Weighted Anderson clusters for the spin-(½, 1, ½) Heisenberg branched chain

Each cell n ∈ ℤ has spins aₙ, bₙ and cₙ of lengths ½, 1 and ½ (ħ = 1), and

H = Σₙ [aₙ·cₙ + cₙ·aₙ₊₁ − aₙ·bₙ].

Bound the ground-state energy per cell, e, by sharing each coupling among its copies in a finite cluster, equally and then optimally.

Gaps and percentage ranges come from the printed, rounded bounds, and the ranges are rounded outwards (lower ends down, upper ends up).

If the translates of K add up to H, then e is at least K's lowest level. All bounds are verified and rounded outwards. On the consecutive sites c₁, a₂, b₂, c₂ (written c₁…c₂), equal shares give

K = a₂·c₂ + c₁·a₂ − a₂·b₂.

For total spin ½, with c₁ + a₂ and c₁ + a₂ + b₂ of lengths (1, 0), (0, 1) or (1, 1), the matrix is [[5/4, −1/4, −√2/4], [−1/4, −3/4, −3√2/4], [−√2/4, −3√2/4, 1/2]]. The sectors of K begin at −√2 ≈ −1.4142 for total spin ½ (3 multiplets), −1.118 for 3/2 (3) and 0 for 5/2 (1). So e ≥ −1.415.

On a₁…c₂, equal shares give

K = (1/2) (a₁·c₁ + a₂·c₂) + c₁·a₂ − (1/2) (a₁·b₁ + a₂·b₂).

The sectors of K begin at −1.177 for total spin 0 (6 multiplets), −1.264 for 1 (13), −1.343 for 2 (11), −1.140 for 3 (5) and 0 for 4 (1). So e ≥ −1.343.

The lowest multiplet has ⟨a₁·c₁⟩ = −0.369 and ⟨a₂·c₂⟩ = −0.406; ⟨a₁·b₁⟩ = 0.47 and ⟨a₂·b₂⟩ = 0.41. To first order, moving part of a positive coupling to a copy with a higher mean, or of a negative coupling to a copy with a lower mean, raises the level. Optimizing and rounding gives

K = 0.5 a₁·c₁ + 0.5 a₂·c₂ + c₁·a₂ − 0.25 a₁·b₁ − 0.75 a₂·b₂.

The sectors of K begin at −1.166 for total spin 0, −1.257 for 1, −1.335 for 2, −1.105 for 3 and 0 for 4. So e ≥ −1.335.

Matrix-product states of bond dimension χ give e ≤ −1.234 (χ = 2), −1.256 (χ = 4) and −1.257 (χ = 8 to 48). For 11 of the 22 clusters tried, picked by their results, the table has the lower bound with equal shares, that level's total spin, and the bound with optimized shares. A gap is the distance to −1.257 as a fraction of |e| ≈ 1.257.

cluster | spins | states | equal shares | total spin | gap | optimized | gap | time
c₁…c₂ | 4 | 24 | −1.415 | ½ | 13% | −1.415 | 13% | 0.01 s
c₁…a₃ | 5 | 48 | −1.347 | 1 | 7.2% | −1.344 | 6.9% | 0.02 s
a₁…c₂ | 6 | 144 | −1.343 | 2 | 6.8% | −1.335 | 6.2% | 0.04 s
a₁…a₃ | 7 | 288 | −1.354 | 5/2 | 7.7% | −1.302 | 3.6% | 0.08 s
c₁…a₄ | 8 | 576 | −1.317 | 2 | 4.8% | −1.291 | 2.7% | 0.07 s
a₁…b₃ | 8 | 864 | −1.327 | 7/2 | 5.6% | −1.300 | 3.4% | 0.1 s
b₁…c₃ | 8 | 864 | −1.334 | degenerate | 6.1% | −1.311 | 4.3% | 0.09 s
a₁…c₃ | 9 | 1728 | −1.311 | 3 | 4.3% | −1.290 | 2.6% | 0.4 s
a₁…a₄ | 10 | 3456 | −1.324 | 7/2 | 5.3% | −1.280 | 1.8% | 0.8 s
c₁…a₅ | 11 | 6912 | −1.305 | 3 | 3.8% | −1.276 | 1.5% | 2 s
a₁…b₄ | 11 | 10368 | −1.304 | 9/2 | 3.7% | −1.279 | 1.8% | 4 s

So −1.276 ≤ e ≤ −1.257. The lower bound comes from the row c₁…a₅, whose shares are listed below. Optimized, a₁…a₃ already beats the −1.304 of eleven spins with equal shares. The cluster b₁…c₃, which cuts a₁·c₁, a₁·b₁ on the left and c₃·a₄ on the right, leaves an optimized gap of 0.054, which is 1.6 times the 0.034 of c₁…a₄, which cuts a₁·c₁ on the left and a₄·c₄, a₄·b₄ on the right. On a₁…c₃ optimizing gains 0.021. With the rest kept equal, reweighting aₙ·cₙ and cₙ·aₙ₊₁ alone recovers 61% of the unrounded gain; aₙ·bₙ alone, 13% (separate gains need not add up).

On c₁…a₅, the rounded shares below, listed from left to right, prove e ≥ −1.276. At the optimum, some state of the lowest level gives all copies of a term one mean. The means are uncertified.

term | copies' means at equal shares | new shares | common mean at the optimum | trial state
aₙ·cₙ | −0.44, −0.46, −0.36 | 0.24, 0.47, 0.29 | −0.415 | −0.406
cₙ·aₙ₊₁ | −0.46, −0.33, −0.35, −0.58 | 0.08, 0.41, 0.42, 0.09 | −0.412 | −0.406
aₙ·bₙ | 0.46, 0.45, 0.45 | −0.15, −0.47, −0.38 | 0.448 | 0.445

The classical energy is −1, so fluctuations deepen it by 25.7 to 27.6%. Linear spin-wave theory gives −1.2278, above [−1.276, −1.257].

With coupling J on aₙ·bₙ, the cluster a₁…c₂ has these rounded best shares. The upper bounds use χ ≤ 16.

J | equal-share bound | shares of aₙ·cₙ | aₙ·bₙ | e ≥ | e ≤
−0.25 | −1.047 | 0.4, 0.6 | −0.05, −0.2 | −1.042 | −0.952
−0.5 | −1.135 | 0.5, 0.5 | −0.1, −0.4 | −1.127 | −1.044
−1.5 | −1.569 | 0.6, 0.4 | −0.5, −1 | −1.561 | −1.485
−2 | −1.802 | 0.6, 0.4 | −0.7, −1.3 | −1.793 | −1.721